Lower bounds from smaller clusters, for t p K⁻ μ⁻

Four point charges move in continuous three-dimensional space, with H = Σ pᵢ²/2mᵢ + Σᵢ<ⱼ qᵢqⱼ/rᵢⱼ and ħ = 1. Particles 1 to 4 are t, p, K⁻, μ⁻, with charges +1, +1, −1, −1 and masses 26.58, 8.88, 4.672, 1 in muon masses, so that energies are in muonic hartree. Only Coulomb forces act, and nothing decays. E is the bottom of the spectrum, at zero total momentum. Labels such as 13 name groups of particles. Bound E by splitting H.

Bounds are rounded outwards (lower ones down, upper ones up), with each ν in the sums over pairs rounded down. Gaps, and percentages of them, come from the printed numbers.

If H is split into pieces, E is at least the sum of their ground energies. An attraction −g/r with kinetic energy νk²/2, where the momentum k is conjugate to the separation, has the ground energy −g²/(2ν). An isolated pair has ν = 1/mᵢ + 1/mⱼ:
attracting pairs | g | ν | energy alone
13 | 1 | 1/26.58 + 1/4.672 | −1.987
14 | 1 | 1/26.58 + 1 | −0.4819
23 | 1 | 1/8.88 + 1/4.672 | −1.531
24 | 1 | 1/8.88 + 1 | −0.4494

Drop the repulsions (12, 34) and divide each particle's kinetic energy equally among its attractions. Rounded down, the pairs get ν₁₃ = 0.1258; ν₁₄ = 0.5188; ν₂₃ = 0.1633; ν₂₄ = 0.5563, so E ≥ −½[1/0.1258 + 1/0.5188 + 1/0.1633 + 1/0.5563] ≥ −8.8990. Better, particle 1 gives all to 13; 2 gives all to 23; 3 gives 0.68 to 13 and 0.32 to 23; 4 gives 0.5 to 14 and 0.5 to 24. Then ν₁₃ = 0.1831; ν₁₄ = ν₂₄ = 0.5; ν₂₃ = 0.1811, and E ≥ −½[1/0.1831 + 2 × 1/0.5 + 1/0.1811] ≥ −7.4917.

At zero total momentum p₁ can be eliminated, and any combination Σcₙpₙ with cⱼ − cᵢ = 1 (and c₁ = 0) is conjugate to the separation of i and j. A semidefinite program picks
k₁₃ = 0.446p₂ + p₃ + 0.241p₄, ν₁₃ = 0.212
k₁₄ = 0.074p₂ + 0.035p₃ + p₄, ν₁₄ = 0.562
k₂₃ = −0.617p₂ + 0.383p₃ − 0.192p₄, ν₂₃ = 0.256
k₂₄ = −0.112p₂ − 0.028p₃ + 0.888p₄, ν₂₄ = 0.574
To three decimals, Σνk² is 0.15p₂² + 0.251p₃² + 1.036p₄² + 0.075p₂·p₃ + 0.075p₂·p₄ + 0.075p₃·p₄, and twice the kinetic energy is 0.15p₂² + 0.252p₃² + 1.038p₄² + 0.075p₂·p₃ + 0.075p₂·p₄ + 0.075p₃·p₄. Unrounded, the latter minus the former is positive semidefinite. So E ≥ −½[1/0.212 + 1/0.562 + 1/0.256 + 1/0.574] ≥ −6.0724.

A triple can also keep part of a repulsion. Each takes a positive part of the kinetic form, which fixes its three ν (rounded here, with their shares of the isolated values; the rest of each is spent in triples that lack that pair). Its energy is at least inf (hφ)/φ for its Hamiltonian h and any φ > 0 (Barta). Here log φ is a polynomial of 255 terms in compactified distances, and Bernstein expansions verify the infimum. With optimized shares:
134: potential −0.35/r₁₃ − 0.73/r₁₄ + 0.63/r₃₄, with ν₁₃ = 0.08782 (35%), ν₁₄ = 0.36791 (35%), ν₃₄ = 0.23387 (19%). Its pair 14 alone would have −0.7242, and the triple is above −0.72928.
234: potential −0.21/r₂₃ − 0.56/r₂₄ + 0.37/r₃₄, with ν₂₃ = 0.07742 (24%), ν₂₄ = 0.42582 (38%), ν₃₄ = 0.19754 (16%). Its pair 24 alone would have −0.3682, and the triple is above −0.37094.
123: potential −0.65/r₁₃ − 0.79/r₂₃ + 0.86/r₁₂, with ν₁₃ = 0.1630 (65%), ν₂₃ = 0.2407 (74%), ν₁₂ = 0.0187 (12%). Its pair 13 alone would have −1.296, and the triple is above −1.30732.
124: potential −0.27/r₁₄ − 0.44/r₂₄ + 0.14/r₁₂, with ν₁₄ = 0.4534 (44%), ν₂₄ = 0.4927 (44%), ν₁₂ = 0.0008 (0.53%). Its pair 24 alone would have −0.1965, and the triple is above −0.28670.
So E ≥ −0.72928 − 0.37094 − 1.30732 − 0.28670 ≥ −2.6943.

Alternatively, keep all six forces. At each distance R of its nuclei, a hydrogen molecule's electrons lie above the clamped curve W(R), which includes 1/R and is bounded below separately. Let −ε(s) be the resulting lower bound on the nuclear motion sk²/2 + W, so that ε(0) = 1.1746. Let 3 and 4 play the molecule's electrons, with an inverse mass of at least a = 0.214, and keep only the relative motion of 1 and 2, whose inverse masses, rounded down, add up to ν = 0.15022. Scaling gives s = ν/a ≥ 0.7, and E ≥ −ε/a = −1.0118/0.214 ≥ −4.7281. Better, give a share θ of the whole potential to this molecule, with a = 0.214, and the rest to a second, of opposite charges, in which 1 and 2 play the electrons, with inverse mass b = 0.03762. What is left lets the nuclei vibrate with s = (0.15022 − 2b)/a ≥ 0.35 and (1.214 − 2a)/b ≥ 20. So E ≥ −1.0352θ²/a − 1.0118(1 − θ)²/b, whose maximum, near θ = 0.848, is at least −4.1000. The value ε = 1.0118 isn't set by the well, but is all that is proved about W beyond R = 170.

From above, 200 correlated Gaussians give E ≤ −2.4450, in ball arithmetic. Relative to that energy:
pieces | E ≥ | gap | seconds
pairs, equal shares | −8.8990 | 264% | –
pairs, tuned shares | −7.4917 | 206% | –
pairs, mixed momenta | −6.0724 | 148% | 0.05
triples | −2.6943 | 10% | 140
one hydrogen molecule | −4.7281 | 93% | –
two hydrogen molecules | −4.1000 | 68% | –
Thus −2.6943 ≤ E ≤ −2.4450, from the row for triples. Triples close 93% of the gap that pairs leave.

The rest is uncertified. The triples' own trial energies add up to −2.6693, so up to about 10% of their gap comes from bounding them, and the rest from the splitting. With the repulsions dropped, the best triples would give about −5.87. In the Gaussian state the repulsion is 0.788 (12) and 0.565 (34), or 37% of the pairs' gap of 3.6274. Each triple's mean in that state exceeds its bound. The last column is the loss, relative to |E|, of the best splitting without that triple and its copies.
triple | mean | excess, over all copies | loss without it
134 | −0.65948 | 0.06980 | 16%
234 | −0.28114 | 0.08980 | 9.5%
123 | −1.26723 | 0.04009 | 69%
124 | −0.23720 | 0.04950 | 4.9%

The relaxations' optimal ⟨1/r⟩, beside the Gaussian state's:
pairs | coupling | pairs' optimum | triples' optimum | Gaussians
12 | +1 | dropped | 0.76 | 0.788
13 | −1 | 4.72 | 3.1 | 3.78
14 | −1 | 1.78 | 0.84 | 0.590
23 | −1 | 3.91 | 1.5 | 0.976
24 | −1 | 1.74 | 1.0 | 0.894
34 | +1 | dropped | 0.40 | 0.565